What an optimal T2′ certificate looks like

Example 1: azete, in 6-31G

Azete (C₃H₃N, SMILES C1=CN=C1, with its heavy atoms numbered from the left). Its nuclei are fixed at these points, in Å:
C1 −0.756 0.672 0
C2 0.565 0.802 0
N 0.781 −0.717 0
C4 −0.488 −0.833 0
H5 −1.609 1.322 0
H6 1.31 1.572 0
H7 −1.087 −1.726 0
We keep 20 electrons in 38 localized RHF/6-31G orbitals, and freeze 8 core electrons. Filled in Hartree–Fock: 1 = σ(C1–C2), 2 = πz(C1–C2), 3 = σ(C1–C4), 4 = σ(C1–H5), 5 = σ(C2–N), 6 = σ(C2–H6), 7 = sp(N), 8 = σ(N–C4), 9 = πz(N–C4), 10 = σ(C4–H7). Empty: 11 = σ*(C1–C2), 12 = πz*(C1–C2), 13 = σ*(C1–C4), 14 = σ*(C1–H5), 15 = σ*(C2–N), 16 = σ*(C2–H6), 17 = σ*(N–C4), 18 = πz*(N–C4), 19 = σ*(C4–H7). Outer (empty, and beyond the valence shells): 20–23 = s, px, py, pz on C1; 24–27 = s, px, py, pz on C2; 28–31 = s, px, py, pz on N; 32–35 = s, px, py, pz on C4; 36 = s on H5; 37 = s on H6; 38 = s on H7.

H is the Hamiltonian in these orbitals, defined by its integrals rounded to doubles, and E₀ is its lowest singlet energy, in this finite basis and not the continuum. Energies are in millihartree, measured from the Hartree–Fock energy, rounded to −169.54789 hartree. Hartree–Fock means the solution that our iterations reach, which need not be the lowest. Bounds are proved, rounding errors included, and other numbers are only computed. The bounds are rounded outwards, and the windows between them come from the printed numbers. A solve can stop short of its optimum, usually by under 0.1 millihartree, so two solves of the same program can differ slightly.

A lower bound L comes from a semidefinite program that writes H − L as a sum of squares, plus terms that vanish at this electron number and spin. The P, Q and G conditions supply the squares O†O in which O is a sum of terms a_p a_q (P), of terms a†_p a†_q (Q), or of terms a†_p a_q and a constant (G). The T2′ condition supplies (C + u)†(C + u) + (C + v)(C + v)†, whose three-body parts cancel. Here C is a sum of cubic terms a†_p a_q a_r, and u and v are sums of single annihilators. We use the doublet part of T2′, in which C has spin ½ and is a sum of terms E_pq a_r, where E_pq = a†_p↑ a_q↑ + a†_p↓ a_q↓. The dual program minimizes the energy over one- and two-electron density matrices that give the vanishing terms a zero mean and no allowed square a negative one. No real state need have these relaxed density matrices. A square's mean is a quadratic form in its coefficients, so each condition says that this form's matrix has no negative eigenvalue. To write it, we normal-order the terms with respect to Hartree–Fock, and count distinct products of spin-orbital operators as orthonormal.

An upper bound comes from a trial state, for which we try two or more choices of orbitals and starting point, suggested by a rough solve with T2′, and keep the most promising. Apart from the bound, we compute the state's second-order perturbation correction, from a random sample of its terms if there are too many to sum. After the rough solve, each solve starts near the trial state's density matrices or from an earlier solution, so a relaxed value that hardly affects the lower bound can stay too close to the trial state's.

A selected-CI trial state of about 500,000 determinants in localized orbitals gives E₀ ≤ −408.9, and second-order perturbation theory would lower its energy by 14.0. P, Q and G give E₀ ≥ −576.3, so the window between the bounds is 167.4 wide. Adding T2′ gives E₀ ≥ −430.6, a window of 21.7.

Where the energy is. The pair energy of two occupied orbitals is the mean of the terms of H that move an electron from each into the empty orbitals.
pair (a selection) | in the trial state | relaxed, with P, Q and G | relaxed, with T2′ too
1,2: σ(C1–C2), πz(C1–C2) | −20.0 | −25.5 | −20.9
2,2: πz(C1–C2), πz(C1–C2) | −29.8 | −34.3 | −30.8
3,3: σ(C1–C4), σ(C1–C4) | −16.2 | −24.2 | −17.1
4,4: σ(C1–H5), σ(C1–H5) | −17.6 | −24.9 | −18.4
5,5: σ(C2–N), σ(C2–N) | −19.7 | −26.8 | −20.4
6,6: σ(C2–H6), σ(C2–H6) | −17.7 | −25.2 | −18.5
7,7: sp(N), sp(N) | −12.0 | −20.0 | −13.1
8,8: σ(N–C4), σ(N–C4) | −11.5 | −18.4 | −12.1
8,9: σ(N–C4), πz(N–C4) | −22.5 | −27.6 | −23.3
9,9: πz(N–C4), πz(N–C4) | −32.1 | −36.4 | −32.9
10,10: σ(C4–H7), σ(C4–H7) | −17.7 | −25.3 | −18.5

Where the slack is. The certificate isn't unique, since a conserved quantity such as N̂ times an annihilator can be moved between C and u and v. We move all of those out of C, which makes its coefficients traceless. A block's weight is the sum of its squared coefficients, its rank counts its orthogonal squares that weigh over 1 millihartree, and its slack is the mean of its squares in the trial state. The slacks add up to the window, apart from rounding. A spin multiplet of squares counts once in the rank, and in full in the weight. With T2′, the ranks can depend on how many squares our solver starts with, and need not be what the optimum requires. With P, Q and G alone:
block | rank | weight | slack
singlet P | 393 | 24000 | 15.22
triplet P | 295 | 41000 | 13.80
singlet Q | 34 | 2200 | 11.03
triplet Q | 7 | 340 | 1.54
singlet G | 295 | 44000 | 97.31
triplet G | 160 | 20000 | 28.39
With T2′:
block | rank | weight | slack
singlet P | 152 | 9600 | 0.30
triplet P | 115 | 7100 | 0.02
singlet Q | 4 | 340 | 0.14
triplet Q | 0 | under 1 | 0.00
singlet G | 27 | 3800 | 2.93
triplet G | 10 | 170 | 0.00
T2′ | 41 | 55000 | 18.25

Dressed annihilators. The Hartree–Fock state is annihilated by a_s if s is empty and by a†_s if s is filled. So call a_s the leading term of s, in u if s is empty and in v if it is filled. Let Z be the Gram matrix of the T2′ squares' coefficients, shared equally between the two spins, and let W be its block on the leading terms. Column s of Z W⁻¹ defines a square τ_s with the coefficient 1 on the leading term of s and 0 on the other leading terms. With no repulsion, W could be f − μ on the empty orbitals and μ − f on the filled ones, for the Fock matrix f and a Fermi level μ. The table compares them, for the valence orbitals and one outer orbital of each type. It then gives, in thousandths, the trial state's mean of the leading term's square alone (n_s or 1 − n_s, for one spin), its mean of τ_s, and the mean of τ_s at the relaxed density matrices of P, Q and G, where a negative value is a violation. We start the solver with each W_ss near |f_ss − μ|. We stop it once the bound has settled, so a W_ss that hardly affects the bound can still be well off its optimal value.
orbital (a selection) | f_ss | W_ss | leading term alone | τ_s | τ_s, relaxed
1 σ(C1–C2) | −893 | 530 | 12.2 | 1.00 | −11.0
2 πz(C1–C2) | −410 | 150 | 58.3 | 2.94 | −3.2
3 σ(C1–C4) | −734 | 396 | 17.8 | 1.45 | −14.3
4 σ(C1–H5) | −725 | 413 | 12.8 | 0.87 | −8.5
5 σ(C2–N) | −738 | 401 | 22.0 | 1.56 | −12.7
6 σ(C2–H6) | −742 | 424 | 12.8 | 0.89 | −9.0
7 sp(N) | −566 | 199 | 11.9 | 1.80 | −0.3
8 σ(N–C4) | −1027 | 642 | 12.1 | 0.84 | −9.2
9 πz(N–C4) | −447 | 175 | 56.8 | 2.70 | −5.0
10 σ(C4–H7) | −747 | 427 | 12.8 | 0.87 | −8.8
11 σ*(C1–C2) | 853 | 696 | 10.4 | 0.60 | −7.0
12 πz*(C1–C2) | 222 | 127 | 53.8 | 2.71 | −5.0
13 σ*(C1–C4) | 569 | 427 | 15.3 | 1.04 | −10.8
14 σ*(C1–H5) | 663 | 536 | 10.3 | 0.62 | −5.1
15 σ*(C2–N) | 494 | 346 | 20.9 | 1.27 | −13.9
16 σ*(C2–H6) | 657 | 532 | 10.0 | 0.55 | −4.3
17 σ*(N–C4) | 833 | 667 | 11.9 | 0.66 | −8.4
18 πz*(N–C4) | 222 | 117 | 53.8 | 2.98 | −8.7
19 σ*(C4–H7) | 648 | 528 | 10.1 | 0.57 | −4.7
20 outer s(C1) | 1170 | 1045 | 1.3 | 0.20 | −0.8
21 outer px(C1) | 993 | 892 | 1.1 | 0.20 | −0.5
28 outer s(N) | 1707 | 1507 | 2.8 | 0.20 | −0.7
29 outer px(N) | 1049 | 903 | 3.5 | 0.28 | −0.9
36 outer s(H5) | 785 | 675 | 1.2 | 0.15 | 0.0

Off the diagonal:
orbitals (a selection) | f_st | W_st
5,8 (occupied) | −211 | 179
1,3 (occupied) | −171 | 147
7,8 (occupied) | −152 | 133
5,7 (occupied) | −138 | 115
19,38 (empty) | 394 | 326
14,36 (empty) | 391 | 322
21,22 (empty) | −211 | −202
17,33 (empty) | 209 | 169

Double excitations. If the state has the amplitude t on the excitation i↑ j↓ → a↑ b↓, then to first order τ_a needs the term −t E_bj a_i and τ_i the term t E_jb a_a, in order to vanish on it. First-order perturbation theory with the diagonal of f gives t = −(ai|bj)/Δ, where Δ = f_aa + f_bb − f_ii − f_jj. The trial state's counterpart is ⟨a†_a↑ a†_b↓ a_j↓ a_i↑⟩.
i,j → a,b (a selection) | (ai|bj) | Δ | first-order t | trial state | coefficient in τ_a | in τ_i
1,1 → 11,11: σ(C1–C2), σ(C1–C2) → σ*(C1–C2), σ*(C1–C2) | 146 | 3492 | −0.042 | −0.050 | 0.050 | −0.045
1,2 → 11,12: σ(C1–C2), πz(C1–C2) → σ*(C1–C2), πz*(C1–C2) | 111 | 2378 | −0.047 | −0.047 | 0.053 | −0.045
2,2 → 12,12: πz(C1–C2), πz(C1–C2) → πz*(C1–C2), πz*(C1–C2) | 145 | 1264 | −0.115 | −0.183 | 0.187 | −0.167
2,3 → 12,13: πz(C1–C2), σ(C1–C4) → πz*(C1–C2), σ*(C1–C4) | 46 | 1935 | −0.024 | −0.027 | 0.033 | −0.029
2,5 → 12,15: πz(C1–C2), σ(C2–N) → πz*(C1–C2), σ*(C2–N) | −43 | 1864 | 0.023 | 0.028 | −0.032 | 0.032
2,9 → 12,12: πz(C1–C2), πz(N–C4) → πz*(C1–C2), πz*(C1–C2) | −3 | 1301 | 0.002 | 0.027 | −0.050 | 0.024
3,3 → 13,13: σ(C1–C4), σ(C1–C4) → σ*(C1–C4), σ*(C1–C4) | 156 | 2606 | −0.060 | −0.080 | 0.080 | −0.070
4,4 → 14,14: σ(C1–H5), σ(C1–H5) → σ*(C1–H5), σ*(C1–H5) | 158 | 2776 | −0.057 | −0.077 | 0.067 | −0.062
5,5 → 15,15: σ(C2–N), σ(C2–N) → σ*(C2–N), σ*(C2–N) | 175 | 2464 | −0.071 | −0.094 | 0.094 | −0.087
5,9 → 15,18: σ(C2–N), πz(N–C4) → σ*(C2–N), πz*(N–C4) | −63 | 1901 | 0.033 | 0.032 | −0.037 | 0.036
7,7 → 18,18: sp(N), sp(N) → πz*(N–C4), πz*(N–C4) | 45 | 1576 | −0.029 | −0.030 | 0.032 | −0.057
7,7 → 29,29: sp(N), sp(N) → outer px(N), outer px(N) | 64 | 3230 | −0.020 | −0.026 | 0.027 | −0.011
8,8 → 17,17: σ(N–C4), σ(N–C4) → σ*(N–C4), σ*(N–C4) | 165 | 3720 | −0.044 | −0.052 | 0.051 | −0.050
8,9 → 17,18: σ(N–C4), πz(N–C4) → σ*(N–C4), πz*(N–C4) | 125 | 2529 | −0.049 | −0.048 | 0.053 | −0.051
9,9 → 18,18: πz(N–C4), πz(N–C4) → πz*(N–C4), πz*(N–C4) | 161 | 1338 | −0.120 | −0.179 | 0.183 | −0.168
10,10 → 19,19: σ(C4–H7), σ(C4–H7) → σ*(C4–H7), σ*(C4–H7) | 158 | 2790 | −0.057 | −0.076 | 0.067 | −0.062

Other terms. These are the largest coefficients of E_pq a_r in some of the τ_s. Before each we give the integral (sr|pq), to which its product with a†_s contributes.

τ_3, led by σ(C1–C4):
p,q,r | (sr|pq) | coefficient
13,13,3: σ*(C1–C4), σ*(C1–C4), σ(C1–C4) | 623 | −0.12
14,14,13: σ*(C1–H5), σ*(C1–H5), σ*(C1–C4) | 109 | −0.10
3,3,3: σ(C1–C4), σ(C1–C4), σ(C1–C4) | 675 | −0.10
19,19,13: σ*(C4–H7), σ*(C4–H7), σ*(C1–C4) | −109 | 0.09
4,4,13: σ(C1–H5), σ(C1–H5), σ*(C1–C4) | 108 | −0.09
10,10,13: σ(C4–H7), σ(C4–H7), σ*(C1–C4) | −109 | 0.08
38,19,19: outer s(H7), σ*(C4–H7), σ*(C4–H7) | 6 | −0.08
22,22,13: outer py(C1), outer py(C1), σ*(C1–C4) | 74 | −0.08

τ_5, led by σ(C2–N):
p,q,r | (sr|pq) | coefficient
7,7,15: sp(N), sp(N), σ*(C2–N) | −157 | 0.12
16,16,15: σ*(C2–H6), σ*(C2–H6), σ*(C2–N) | 108 | −0.11
30,30,15: outer py(N), outer py(N), σ*(C2–N) | −106 | 0.10
6,6,15: σ(C2–H6), σ(C2–H6), σ*(C2–N) | 109 | −0.10
28,28,15: outer s(N), outer s(N), σ*(C2–N) | −96 | 0.09
15,15,5: σ*(C2–N), σ*(C2–N), σ(C2–N) | 636 | −0.09
38,38,10: outer s(H7), outer s(H7), σ(C4–H7) | 20 | −0.09
17,17,15: σ*(N–C4), σ*(N–C4), σ*(C2–N) | −126 | 0.09

τ_13, led by σ*(C1–C4):
p,q,r | (sr|pq) | coefficient
4,4,3: σ(C1–H5), σ(C1–H5), σ(C1–C4) | 108 | 0.09
10,10,3: σ(C4–H7), σ(C4–H7), σ(C1–C4) | −109 | −0.09
13,3,3: σ*(C1–C4), σ(C1–C4), σ(C1–C4) | 156 | 0.08
14,14,3: σ*(C1–H5), σ*(C1–H5), σ(C1–C4) | 109 | 0.08
19,19,3: σ*(C4–H7), σ*(C4–H7), σ(C1–C4) | −109 | −0.08
18,18,3: πz*(N–C4), πz*(N–C4), σ(C1–C4) | −94 | −0.07
17,17,3: σ*(N–C4), σ*(N–C4), σ(C1–C4) | −106 | −0.06
1,1,3: σ(C1–C2), σ(C1–C2), σ(C1–C4) | 91 | 0.06

τ_15, led by σ*(C2–N):
p,q,r | (sr|pq) | coefficient
7,7,5: sp(N), sp(N), σ(C2–N) | −157 | −0.12
6,6,5: σ(C2–H6), σ(C2–H6), σ(C2–N) | 109 | 0.10
15,5,5: σ*(C2–N), σ(C2–N), σ(C2–N) | 175 | 0.09
16,16,5: σ*(C2–H6), σ*(C2–H6), σ(C2–N) | 108 | 0.09
8,8,5: σ(N–C4), σ(N–C4), σ(C2–N) | −127 | −0.08
17,17,5: σ*(N–C4), σ*(N–C4), σ(C2–N) | −126 | −0.08
29,29,5: outer px(N), outer px(N), σ(C2–N) | −93 | −0.08
1,1,5: σ(C1–C2), σ(C1–C2), σ(C2–N) | 100 | 0.07

How the squares rebuild H. The term a†_s↑ a†_p↓ a_q↓ a_r↑ has the coefficient (sr|pq) in H. The T2′ squares supply it through products of a cubic term with a single operator from u or v, which can carry any of the four indices, and through products of two cubic terms. Up to rounding, the parts in each row add up to the integral.
integral (a selection) | value | single s | single r | single p | single q | two cubic terms | P | Q and G
(1,2|1,2) | 63 | 21 | 3 | 21 | 3 | 6 | 0 | 7
(1,2|11,12) | 46 | 17 | 7 | 9 | 5 | 6 | 0 | 1
(5,7|15,7) | −30 | 1 | −9 | −7 | −9 | −2 | 0 | −4
(5,15|5,15) | 175 | 32 | 34 | 32 | 34 | 5 | 2 | 37
(5,15|30,15) | −71 | −25 | 1 | −15 | 2 | −7 | 1 | −28
(7,9|7,9) | 45 | 14 | −1 | 14 | −1 | −2 | 0 | 21
(7,9|7,18) | 44 | 14 | −1 | 14 | 6 | 4 | 0 | 6
(7,9|28,31) | 47 | 21 | 10 | 0 | 8 | 8 | 0 | 0
(8,17|8,17) | 165 | 29 | 37 | 29 | 37 | −2 | 1 | 33
(9,18|31,18) | −76 | −17 | −1 | −19 | 2 | −17 | 0 | −25
(24,27|24,27) | 83 | 2 | 2 | 2 | 2 | 10 | 65 | 1
(32,35|32,35) | 85 | 2 | 1 | 2 | 1 | 10 | 68 | 1

Example 2: guanidine with its C–N4–H9 angle at 105°, in 6-31G

The definitions and methods carry over from above, with every symbol now referring to this example.

Guanidine (CH₅N₃, SMILES NC(N)=N, with its heavy atoms numbered from the left), with its C–N4–H9 angle set to 105°. Its nuclei are fixed at these points, in Å:
N1 0.074 −0.875 0.98
C 0 0.122 0.017
N3 −0.082 −0.351 −1.277
N4 0.005 1.372 0.219
H5 −0.17 −0.595 1.917
H6 −0.279 −1.782 0.72
H7 0.398 −1.218 −1.461
H8 0.087 0.37 −1.961
H9 −0.01 1.474 1.228
We keep 24 electrons in 42 localized RHF/6-31G orbitals, and freeze 8 core electrons. Filled in Hartree–Fock: 1 = sp(N1), 2 = σ(N1–C), 3 = σ(N1–H5), 4 = σ(N1–H6), 5 = σ(C–N3), 6 = σ(C–N4), 7 = π(C–N4), 8 = sp(N3), 9 = σ(N3–H7), 10 = σ(N3–H8), 11 = sp(N4), 12 = σ(N4–H9). Empty: 13 = σ*(N1–C), 14 = σ*(N1–H5), 15 = σ*(N1–H6), 16 = σ*(C–N3), 17 = σ*(C–N4), 18 = π*(C–N4), 19 = σ*(N3–H7), 20 = σ*(N3–H8), 21 = σ*(N4–H9). Outer (empty, and beyond the valence shells): 22–25 = s, px, py, pz on N1; 26–29 = s, px, py, pz on C; 30–33 = s, px, py, pz on N3; 34–37 = s, px, py, pz on N4; 38 = s on H5; 39 = s on H6; 40 = s on H7; 41 = s on H8; 42 = s on H9.

Energies are in millihartree, measured from the Hartree–Fock energy, rounded to −204.02344 hartree.

A selected-CI trial state of about 1.9 million determinants in localized orbitals gives E₀ ≤ −435.7, and second-order perturbation theory would lower its energy by 13.0. P, Q and G give E₀ ≥ −601.5, so the window between the bounds is 165.8 wide. Adding T2′ gives E₀ ≥ −454.9, a window of 19.2.

Where the energy is.
pair (a selection) | in the trial state | relaxed, with P, Q and G | relaxed, with T2′ too
1,2: sp(N1), σ(N1–C) | −13.5 | −19.0 | −14.5
1,3: sp(N1), σ(N1–H5) | −11.6 | −16.2 | −12.6
2,2: σ(N1–C), σ(N1–C) | −14.2 | −21.0 | −14.7
5,5: σ(C–N3), σ(C–N3) | −14.2 | −20.9 | −14.7
5,8: σ(C–N3), sp(N3) | −13.4 | −18.9 | −14.4
6,6: σ(C–N4), σ(C–N4) | −11.3 | −17.8 | −11.8
6,7: σ(C–N4), π(C–N4) | −21.0 | −26.4 | −21.9
7,7: π(C–N4), π(C–N4) | −21.0 | −25.7 | −21.5
7,11: π(C–N4), sp(N4) | −14.5 | −19.5 | −15.7
9,9: σ(N3–H7), σ(N3–H7) | −18.2 | −24.5 | −18.9
11,11: sp(N4), sp(N4) | −11.8 | −18.8 | −12.6
12,12: σ(N4–H9), σ(N4–H9) | −19.1 | −25.2 | −19.6

Where the slack is. With P, Q and G alone:
block | rank | weight | slack
singlet P | 436 | 22000 | 14.47
triplet P | 322 | 43000 | 14.38
singlet Q | 39 | 3300 | 11.01
triplet Q | 7 | 640 | 2.19
singlet G | 368 | 55000 | 96.18
triplet G | 213 | 24000 | 27.44
With T2′:
block | rank | weight | slack
singlet P | 145 | 10000 | 0.25
triplet P | 114 | 7500 | 0.02
singlet Q | 5 | 440 | 0.13
triplet Q | 0 | under 1 | 0.00
singlet G | 24 | 4000 | 2.67
triplet G | 14 | 330 | 0.01
T2′ | 44 | 64000 | 15.99

Dressed annihilators.
orbital (a selection) | f_ss | W_ss | leading term alone | τ_s | τ_s, relaxed
1 sp(N1) | −483 | 243 | 13.4 | 1.07 | −5.2
2 σ(N1–C) | −940 | 657 | 13.1 | 0.74 | −11.2
3 σ(N1–H5) | −851 | 608 | 12.6 | 0.54 | −7.9
4 σ(N1–H6) | −854 | 610 | 12.5 | 0.54 | −7.8
5 σ(C–N3) | −929 | 648 | 13.1 | 0.74 | −11.0
6 σ(C–N4) | −1020 | 719 | 11.5 | 0.62 | −8.5
7 π(C–N4) | −433 | 227 | 31.6 | 1.37 | −6.1
8 sp(N3) | −472 | 234 | 13.3 | 1.12 | −4.2
9 σ(N3–H7) | −836 | 595 | 12.7 | 0.55 | −7.7
10 σ(N3–H8) | −826 | 585 | 12.6 | 0.54 | −7.6
11 sp(N4) | −510 | 257 | 12.3 | 1.15 | −5.5
12 σ(N4–H9) | −768 | 529 | 14.2 | 0.63 | −7.6
13 σ*(N1–C) | 683 | 446 | 13.0 | 0.74 | −10.1
14 σ*(N1–H5) | 583 | 377 | 10.7 | 0.46 | −2.3
15 σ*(N1–H6) | 581 | 377 | 10.7 | 0.52 | −2.8
16 σ*(C–N3) | 704 | 464 | 12.4 | 0.68 | −9.6
17 σ*(C–N4) | 903 | 650 | 11.2 | 0.51 | −7.6
18 π*(C–N4) | 302 | 127 | 35.2 | 1.79 | −27.0
19 σ*(N3–H7) | 593 | 387 | 10.8 | 0.48 | −2.6
20 σ*(N3–H8) | 603 | 398 | 10.6 | 0.45 | −2.9
21 σ*(N4–H9) | 625 | 410 | 12.3 | 0.47 | −3.9
22 outer s(N1) | 1579 | 1352 | 1.3 | 0.12 | −0.4
23 outer px(N1) | 990 | 784 | 6.7 | 0.26 | −0.9
26 outer s(C) | 898 | 722 | 1.4 | 0.20 | −0.8
27 outer px(C) | 848 | 654 | 1.9 | 0.19 | −0.9
38 outer s(H5) | 891 | 706 | 0.9 | 0.12 | 0.0

Off the diagonal:
orbitals (a selection) | f_st | W_st
6,12 (occupied) | −197 | 172
5,10 (occupied) | −161 | 140
5,9 (occupied) | −160 | 138
2,3 (occupied) | −159 | 137
21,42 (empty) | 405 | 344
19,40 (empty) | 402 | 339
15,39 (empty) | 400 | 337
14,38 (empty) | 399 | 337

Double excitations.
i,j → a,b (a selection) | (ai|bj) | Δ | first-order t | trial state | coefficient in τ_a | in τ_i
1,1 → 23,23: sp(N1), sp(N1) → outer px(N1), outer px(N1) | 110 | 2946 | −0.037 | −0.042 | 0.044 | −0.021
2,1 → 13,18: σ(N1–C), sp(N1) → σ*(N1–C), π*(C–N4) | −59 | 2408 | 0.025 | 0.027 | −0.026 | 0.029
2,2 → 13,13: σ(N1–C), σ(N1–C) → σ*(N1–C), σ*(N1–C) | 168 | 3246 | −0.052 | −0.064 | 0.061 | −0.063
3,3 → 14,14: σ(N1–H5), σ(N1–H5) → σ*(N1–H5), σ*(N1–H5) | 171 | 2868 | −0.060 | −0.077 | 0.069 | −0.066
4,4 → 15,15: σ(N1–H6), σ(N1–H6) → σ*(N1–H6), σ*(N1–H6) | 170 | 2870 | −0.059 | −0.076 | 0.068 | −0.066
5,5 → 16,16: σ(C–N3), σ(C–N3) → σ*(C–N3), σ*(C–N3) | 169 | 3266 | −0.052 | −0.064 | 0.061 | −0.062
5,8 → 16,18: σ(C–N3), sp(N3) → σ*(C–N3), π*(C–N4) | −58 | 2407 | 0.024 | 0.027 | −0.026 | 0.028
6,6 → 17,17: σ(C–N4), σ(C–N4) → σ*(C–N4), σ*(C–N4) | 165 | 3846 | −0.043 | −0.050 | 0.048 | −0.049
6,7 → 17,18: σ(C–N4), π(C–N4) → σ*(C–N4), π*(C–N4) | 113 | 2658 | −0.043 | −0.045 | 0.045 | −0.046
7,7 → 18,18: π(C–N4), π(C–N4) → π*(C–N4), π*(C–N4) | 131 | 1470 | −0.089 | −0.117 | 0.113 | −0.132
8,8 → 18,18: sp(N3), sp(N3) → π*(C–N4), π*(C–N4) | 40 | 1548 | −0.026 | −0.026 | 0.031 | −0.035
8,8 → 31,31: sp(N3), sp(N3) → outer px(N3), outer px(N3) | 104 | 2964 | −0.035 | −0.040 | 0.042 | −0.020
9,9 → 19,19: σ(N3–H7), σ(N3–H7) → σ*(N3–H7), σ*(N3–H7) | 171 | 2858 | −0.060 | −0.077 | 0.069 | −0.066
12,12 → 21,21: σ(N4–H9), σ(N4–H9) → σ*(N4–H9), σ*(N4–H9) | 175 | 2786 | −0.063 | −0.081 | 0.073 | −0.073

Other terms.

τ_1, led by sp(N1):
p,q,r | (sr|pq) | coefficient
23,23,1: outer px(N1), outer px(N1), sp(N1) | 540 | −0.21
22,22,1: outer s(N1), outer s(N1), sp(N1) | 474 | −0.16
24,24,1: outer py(N1), outer py(N1), sp(N1) | 454 | −0.16
25,25,1: outer pz(N1), outer pz(N1), sp(N1) | 452 | −0.16
4,4,1: σ(N1–H6), σ(N1–H6), sp(N1) | 534 | −0.16
3,3,1: σ(N1–H5), σ(N1–H5), sp(N1) | 533 | −0.16
14,14,1: σ*(N1–H5), σ*(N1–H5), sp(N1) | 494 | −0.15
15,15,1: σ*(N1–H6), σ*(N1–H6), sp(N1) | 493 | −0.15

τ_2, led by σ(N1–C):
p,q,r | (sr|pq) | coefficient
23,23,13: outer px(N1), outer px(N1), σ*(N1–C) | 108 | −0.09
15,15,13: σ*(N1–H6), σ*(N1–H6), σ*(N1–C) | 111 | −0.08
14,14,13: σ*(N1–H5), σ*(N1–H5), σ*(N1–C) | 111 | −0.08
1,1,13: sp(N1), sp(N1), σ*(N1–C) | 120 | −0.08
4,4,13: σ(N1–H6), σ(N1–H6), σ*(N1–C) | 118 | −0.08
13,13,2: σ*(N1–C), σ*(N1–C), σ(N1–C) | 695 | −0.07
2,2,2: σ(N1–C), σ(N1–C), σ(N1–C) | 770 | −0.07
3,3,13: σ(N1–H5), σ(N1–H5), σ*(N1–C) | 117 | −0.07

τ_12, led by σ(N4–H9):
p,q,r | (sr|pq) | coefficient
42,42,12: outer s(H9), outer s(H9), σ(N4–H9) | 509 | −0.16
42,42,21: outer s(H9), outer s(H9), σ*(N4–H9) | −101 | 0.14
42,21,42: outer s(H9), σ*(N4–H9), outer s(H9) | −72 | 0.14
21,21,12: σ*(N4–H9), σ*(N4–H9), σ(N4–H9) | 675 | −0.14
12,12,12: σ(N4–H9), σ(N4–H9), σ(N4–H9) | 741 | −0.11
21,42,12: σ*(N4–H9), outer s(H9), σ(N4–H9) | 141 | −0.08
12,21,21: σ(N4–H9), σ*(N4–H9), σ*(N4–H9) | 175 | −0.07
42,21,21: outer s(H9), σ*(N4–H9), σ*(N4–H9) | −21 | 0.07

τ_18, led by π*(C–N4):
p,q,r | (sr|pq) | coefficient
11,11,7: sp(N4), sp(N4), π(C–N4) | −145 | −0.23
12,12,7: σ(N4–H9), σ(N4–H9), π(C–N4) | −118 | −0.18
21,21,7: σ*(N4–H9), σ*(N4–H9), π(C–N4) | −113 | −0.18
8,8,8: sp(N3), sp(N3), sp(N3) | 96 | 0.17
34,34,7: outer s(N4), outer s(N4), π(C–N4) | −94 | −0.17
37,37,7: outer pz(N4), outer pz(N4), π(C–N4) | −89 | −0.17
1,1,1: sp(N1), sp(N1), sp(N1) | −95 | −0.16
36,36,7: outer py(N4), outer py(N4), π(C–N4) | −92 | −0.16

How the squares rebuild H.
integral (a selection) | value | single s | single r | single p | single q | two cubic terms | P | Q and G
(6,7|6,7) | 65 | 19 | 6 | 19 | 6 | 6 | 0 | 9
(6,7|17,18) | 45 | 11 | 7 | 12 | 8 | 6 | 0 | 0
(7,11|7,11) | 49 | 5 | 13 | 5 | 13 | −1 | 0 | 14
(9,19|9,19) | 171 | 38 | 32 | 38 | 32 | −6 | 12 | 23
(9,40|19,40) | −71 | −19 | −18 | 1 | −23 | 3 | −15 | 0
(12,21|12,21) | 175 | 37 | 35 | 37 | 35 | −4 | 12 | 24
(12,42|21,42) | −72 | −16 | −19 | 1 | −24 | 3 | −17 | 0
(20,41|20,41) | 94 | −4 | −6 | −4 | −6 | −5 | 117 | 2
(26,27|26,27) | 116 | 5 | −5 | 5 | −5 | 14 | 100 | 1